Where the heavier nuclei go in HeH₅⁶⁺ as a piece of the face-centred cubic lattice

Sites 1–6 are fixed at (0,0,1), (1,0,0), (1,1,1), (2,0,1), (3,0,0) and (3,1,1), in units of 1.8/√2. Arrangement I has He on 1; II has He on 2; III has He on 4; IV has He on 5. The other sites hold protons. An electron in ℝ³ has H = −½Δ − Σ Zᵢ/rᵢ in atomic units, Zᵢ being the 6 charges and rᵢ its distances to them. How do I, II, III and IV rank by the ground energy E, and by E + U with the nuclear repulsion U?

Bounds are rounded outwards (lower ones down, upper ones up). Differences and the percentage come from the printed bounds.

First, each one's point group, its repulsion, and the upper bound from an atomic orbital exp(−Zᵢrᵢ) on the best site:
I (Cs): U = 10/1.8 + 4/√6.48 + 2/√9.72 + 4/√16.2 is in [8.76221, 8.76222]. Site 1 feels the potential 2/1.8 + 1/2.55 + 2/4.02 ≈ 2.00, and gives E ≤ −3.99.
II (C₁): U = 11/1.8 + 4/√6.48 + 3/√9.72 + 2/√16.2 is in [9.14161, 9.14162]. Site 2 feels the potential 3/1.8 + 1/2.55 + 1/3.12 ≈ 2.38, and gives E ≤ −4.37.
III (Cs): U = 12/1.8 + 4/√6.48 + 2/√9.72 + 2/√16.2 is in [9.37641, 9.37642]. Site 4 feels the potential 4/1.8 + 1/2.55 ≈ 2.61, and gives E ≤ −4.60.
IV (C₁): U = 10/1.8 + 4/√6.48 + 3/√9.72 + 3/√16.2 is in [8.83451, 8.83452]. Site 5 feels the potential 2/1.8 + 1/2.55 + 1/3.12 + 1/4.02 ≈ 2.07, and gives E ≤ −4.06.

By Lieb's monotonicity theorem, E can't fall if none of the 15 distances shrinks. No matching of equal nuclei does that for any two of I, II, III and IV.

Write E = −k²/2. Relative to −½Δ + k²/2, each k/rᵢ has the eigenvalue 1/n on the nth shell of Sturmians (hydrogen orbitals with exponent k) about its site. Raising these to 1/(N+1) past shell N can only strengthen the attraction, and dropping them only weaken it, so finite matrices enclose E (Birman–Schwinger). The table has these enclosures, and how many of the 6 pairs they order.
N | I | II | III | IV | by E | by E+U | time
2 | [−6.73, −2.62] | [−6.74, −2.77] | [−6.74, −2.85] | [−6.73, −2.61] | 0 | 0 | 90 ms
4 | [−4.76, −3.59] | [−4.88, −3.93] | [−4.98, −4.16] | [−4.76, −3.66] | 0 | 0 | 0.1 s
6 | [−4.33, −3.91] | [−4.60, −4.31] | [−4.76, −4.53] | [−4.37, −3.98] | 2 | 0 | 0.4 s
8 | [−4.22, −4.03] | [−4.53, −4.40] | [−4.708, −4.607] | [−4.27, −4.09] | 5 | 0 | 2.4 s

N = 8 leaves open I/IV in E, and I/II, I/III, I/IV, II/III, II/IV, III/IV in E + U. The ground state is invariant under its point group, and the same shells give a floor ρ under the second invariant level. So an invariant Gaussian trial function with variance σ² has Temple's E ≥ ⟨H⟩ − σ²/(ρ − ⟨H⟩).
I: 390 functions (23 s) give E ≤ ⟨H⟩ ≤ −4.142689 and σ² ≤ 0.000112; with ρ = −3.58, E(I) ≥ −4.142689 − 0.000112/0.562689 ≥ −4.14289.
II: 678 functions (34 s) give E ≤ ⟨H⟩ ≤ −4.477297 and σ² ≤ 0.000121; with ρ = −3.51, E(II) ≥ −4.477297 − 0.000121/0.967297 ≥ −4.47743.
III: 390 functions (17 s) give E ≤ ⟨H⟩ ≤ −4.667362 and σ² ≤ 0.000126; with ρ = −3.45, E(III) ≥ −4.667362 − 0.000126/1.217362 ≥ −4.66747.
IV: 678 functions (25 s) give E ≤ ⟨H⟩ ≤ −4.195385 and σ² ≤ 0.000123; with ρ = −3.59, E(IV) ≥ −4.195385 − 0.000123/0.605385 ≥ −4.19559.

With the best bounds above, the differences in E are II − III in [0.18993, 0.19018], IV − II in [0.28170, 0.28205] and I − IV in [0.05249, 0.05291]. So III < II < IV < I. The widest enclosure is 0.039% of the least difference between III and I, 0.524472. The differences in E + U are IV − I in [0.01938, 0.01982], II − IV in [0.02504, 0.02541] and III − II in [0.04461, 0.04488]. So I < IV < II < III.